Energy bounds for the spin-1 XXZ chain with random bonds

An infinite chain has spins Sₙ of length 1 (ħ = 1). A bond of type A adds −(SˣₙSˣₙ₊₁ + SʸₙSʸₙ₊₁) − 0.5 SᶻₙSᶻₙ₊₁ to H, and one of type B adds SˣₙSˣₙ₊₁ + SʸₙSʸₙ₊₁ + 0.5 SᶻₙSᶻₙ₊₁. Each site adds (Sᶻₙ)². Each bond is independently A with probability 1/2. Bound the ground-state energy per site, e.

Bounds are rounded outwards (lower ones down, upper ones up). Gaps and percentages come from the printed numbers.

Share each term equally among the windows of three spins that hold it. H is the sum of the windows' operators, so e is at least the mean of their lowest levels.

bonds | frequency | operator | lowest level
AA | 1/4 | −0.5 (Sˣ₁Sˣ₂ + Sʸ₁Sʸ₂) − 0.25 Sᶻ₁Sᶻ₂ − 0.5 (Sˣ₂Sˣ₃ + Sʸ₂Sʸ₃) − 0.25 Sᶻ₂Sᶻ₃ + (1/3) (Sᶻ₁)² + (1/3) (Sᶻ₂)² + (1/3) (Sᶻ₃)² | −0.7565
AB | 1/4 | −0.5 (Sˣ₁Sˣ₂ + Sʸ₁Sʸ₂) − 0.25 Sᶻ₁Sᶻ₂ + 0.5 (Sˣ₂Sˣ₃ + Sʸ₂Sʸ₃) + 0.25 Sᶻ₂Sᶻ₃ + (1/3) (Sᶻ₁)² + (1/3) (Sᶻ₂)² + (1/3) (Sᶻ₃)² | −0.8618
BA | 1/4 | 0.5 (Sˣ₁Sˣ₂ + Sʸ₁Sʸ₂) + 0.25 Sᶻ₁Sᶻ₂ − 0.5 (Sˣ₂Sˣ₃ + Sʸ₂Sʸ₃) − 0.25 Sᶻ₂Sᶻ₃ + (1/3) (Sᶻ₁)² + (1/3) (Sᶻ₂)² + (1/3) (Sᶻ₃)² | −0.8618
BB | 1/4 | 0.5 (Sˣ₁Sˣ₂ + Sʸ₁Sʸ₂) + 0.25 Sᶻ₁Sᶻ₂ + 0.5 (Sˣ₂Sˣ₃ + Sʸ₂Sʸ₃) + 0.25 Sᶻ₂Sᶻ₃ + (1/3) (Sᶻ₁)² + (1/3) (Sᶻ₂)² + (1/3) (Sᶻ₃)² | −0.9479

So e ≥ −0.8570.

From above, cut the chain into blocks in symmetrized ground states, so that cut bonds average to zero. For example, open blocks have ground energies −0.637 for A, −0.851 for B, −1.904 for AAA, −2.069 for AAB, −2.043 for ABA, −2.191 for ABB, −2.239 for BAB and −2.346 for BBB. Cuts chosen from left to right, each after seeing the bonds of the longest allowed block and the next bond, give e ≤ −0.372 for blocks of up to 2 spins, −0.533 for 4, −0.591 for 6 and −0.620 for 8.

In the optimized lower bounds below, each window may pass to the next any operator on their common spins, which can beat the shares printed above. A gap is the distance to −0.620, as a fraction of that bound's depth below the infinite-temperature energy of 2/3.

spins | words | equal shares | gap | optimized | gap | time
3 | 4 | −0.8570 | 18% | −0.825 | 16% | 0.4 s
4 | 8 | −0.810 | 15% | −0.771 | 12% | 2 s

Hence −0.771 ≤ e ≤ −0.620. The lower bound comes from the optimized windows of four spins in this table, by a separate certificate that is not printed. As an uncertified estimate, a matrix-product state on a typical sample of 1500 bonds has −0.707 per site, which suggests that roughly 58% of this gap is the upper bound's.